Sobolev-type inequalities for a Coulomb-plus-linear potential in three dimensions

(a) A particle in three dimensions has H = −∇² + V with V = r/2 − 10/r (ħ²/2m = 1). E₀ is its lowest energy. Bound E₀ from below by integrals over the classically allowed region.
(b) As in (a), with V = 4r − 10/r.
(c) As in (a), with V = 9r − 10/r.

Bounds are rounded outwards (lower ones down, upper ones up), and integrals are rounded up. Gaps and percentages come from the rounded numbers as printed.

(a) The ground state has no node, so work among radial states. Here ∇²ψ = ψ″ + 2ψ′/r, with weight r².

On the line, a well −v binds with energy at most κ², where κ^(2p − 1) = Cₚ∫vᵖ, C₁ = 1/2, C₂ = 3/16 and C₃ = 5/36 (Keller's sharp form of Sobolev's inequality). In the variable ln r, H ≥ μ says that the well r²(μ − V) binds with κ ≤ 1/2. V increases, so for μ = V(R) it is enough that Cₚ∫r^(2p − 1)(μ − V)ᵖ dr over (0, R) is at most (1/2)^(2p − 1).

With r = Rs, μ − V = a(1 − s) + b(1/s − 1), where a = R/2 and b = 10/R. Let Iₚ = ∫r^(2p − 1)(μ − V)ᵖ over (0, R).

I₁ = R²(a/6 + b/2) = R³/12 + 5R. At R = 0.195, with each term rounded up, that is at most 0.0007 + 0.975 = 0.9757, within the allowed 1, so E₀ ≥ (1/2)·0.195 − 10/0.195 > −51.185.

I₂ = R⁴(a²/60 + ab/15 + b²/12) = R⁶/240 + R⁴/3 + 25R²/3. At R = 0.275, with each term rounded up, that is at most 0.0001 + 0.002 + 0.6303 = 0.6324, within the allowed 2/3, so E₀ ≥ (1/2)·0.275 − 10/0.275 = −31879/880 > −36.227.

I₃ = R⁶(a³/504 + 3a²b/280 + 3ab²/140 + b³/60) = R⁹/4032 + 3R⁷/112 + 15R⁵/14 + 50R³/3. At R = 0.235, with each term rounded up, that is at most 0.0001 + 0.0001 + 0.0008 + 0.2163 = 0.2173, within the allowed 9/40, so E₀ ≥ (1/2)·0.235 − 10/0.235 > −42.436.

Upper bound. The mean energy of any trial state is at least E₀. The state ψ = e^(−ar) has ⟨rⁿ⁺¹⟩/⟨rⁿ⟩ = (n + 3)/(2a), and kinetic energy a². So ⟨H⟩ = a² + 3/(4a) − 10a, which has a minimum near a = 5.01, and a = 5 gives E₀ ≤ 25 + 3/20 − 50 = −497/20 = −24.85.

So −36.227 ≤ E₀ ≤ −24.850, a gap of 45% of the kinetic energy (25.1). Numerically (uncertified) E₀ ≈ −24.8503. On the same scale the lower bounds −51.185, −36.227 and −42.436 miss it by 105%, 45% and 70%, and the upper by 0.0012%.

(b) With r = Rs, μ − V = a(1 − s) + b(1/s − 1), where a = 4R and b = 10/R.

I₁ = R²(a/6 + b/2) = 2R³/3 + 5R. At R = 0.195, with each term rounded up, that is at most 0.005 + 0.975 = 0.98, within the allowed 1, so E₀ ≥ 4·0.195 − 10/0.195 = −98479/1950 > −50.51.

I₂ = R⁴(a²/60 + ab/15 + b²/12) = 4R⁶/15 + 8R⁴/3 + 25R²/3. At R = 0.275, with each term rounded up, that is at most 0.0002 + 0.0153 + 0.6303 = 0.6458, within the allowed 2/3, so E₀ ≥ 4·0.275 − 10/0.275 = −3879/110 > −35.27.

I₃ = R⁶(a³/504 + 3a²b/280 + 3ab²/140 + b³/60) = 8R⁹/63 + 12R⁷/7 + 60R⁵/7 + 50R³/3. At R = 0.225, with each term rounded up, that is at most 0.0001 + 0.0001 + 0.005 + 0.1899 = 0.1951, within the allowed 9/40, so E₀ ≥ 4·0.225 − 10/0.225 = −3919/90 > −43.55.

Upper bound. The state ψ = e^(−ar) has ⟨rⁿ⁺¹⟩/⟨rⁿ⟩ = (n + 3)/(2a), and kinetic energy a². So ⟨H⟩ = a² + 6/a − 10a, which has a minimum near a = 5.11, and a = 5 gives E₀ ≤ 25 + 6/5 − 50 = −119/5 = −23.8.

So −35.27 ≤ E₀ ≤ −23.80, a gap of 44% of the kinetic energy (26.1). Numerically (uncertified) E₀ ≈ −23.818. On the same scale the lower bounds −50.51, −35.27 and −43.55 miss it by 102%, 44% and 76%, and the upper by 0.069%.

(c) With r = Rs, μ − V = a(1 − s) + b(1/s − 1), where a = 9R and b = 10/R.

I₁ = R²(a/6 + b/2) = 3R³/2 + 5R. At R = 0.195, with each term rounded up, that is at most 0.0112 + 0.975 = 0.9862, within the allowed 1, so E₀ ≥ 9·0.195 − 10/0.195 > −49.6.

I₂ = R⁴(a²/60 + ab/15 + b²/12) = 27R⁶/20 + 6R⁴ + 25R²/3. At R = 0.275, with each term rounded up, that is at most 0.0006 + 0.0344 + 0.6303 = 0.6653, within the allowed 2/3, so E₀ ≥ 9·0.275 − 10/0.275 = −14911/440 > −33.9.

I₃ = R⁶(a³/504 + 3a²b/280 + 3ab²/140 + b³/60) = 81R⁹/56 + 243R⁷/28 + 135R⁵/7 + 50R³/3. At R = 0.225, with each term rounded up, that is at most 0.0001 + 0.0003 + 0.0112 + 0.1899 = 0.2015, within the allowed 9/40, so E₀ ≥ 9·0.225 − 10/0.225 = −15271/360 > −42.5.

Upper bound. The state ψ = e^(−ar) has ⟨rⁿ⁺¹⟩/⟨rⁿ⟩ = (n + 3)/(2a), and kinetic energy a². So ⟨H⟩ = a² + 27/(2a) − 10a, which has a minimum near a = 5.25, and a = 5 gives E₀ ≤ 25 + 27/10 − 50 = −223/10 = −22.3.

So −33.9 ≤ E₀ ≤ −22.3, a gap of 42% of the kinetic energy (27.5). Numerically (uncertified) E₀ ≈ −22.38. On the same scale the lower bounds −49.6, −33.9 and −42.5 miss it by 99%, 42% and 73%, and the upper by 0.29%.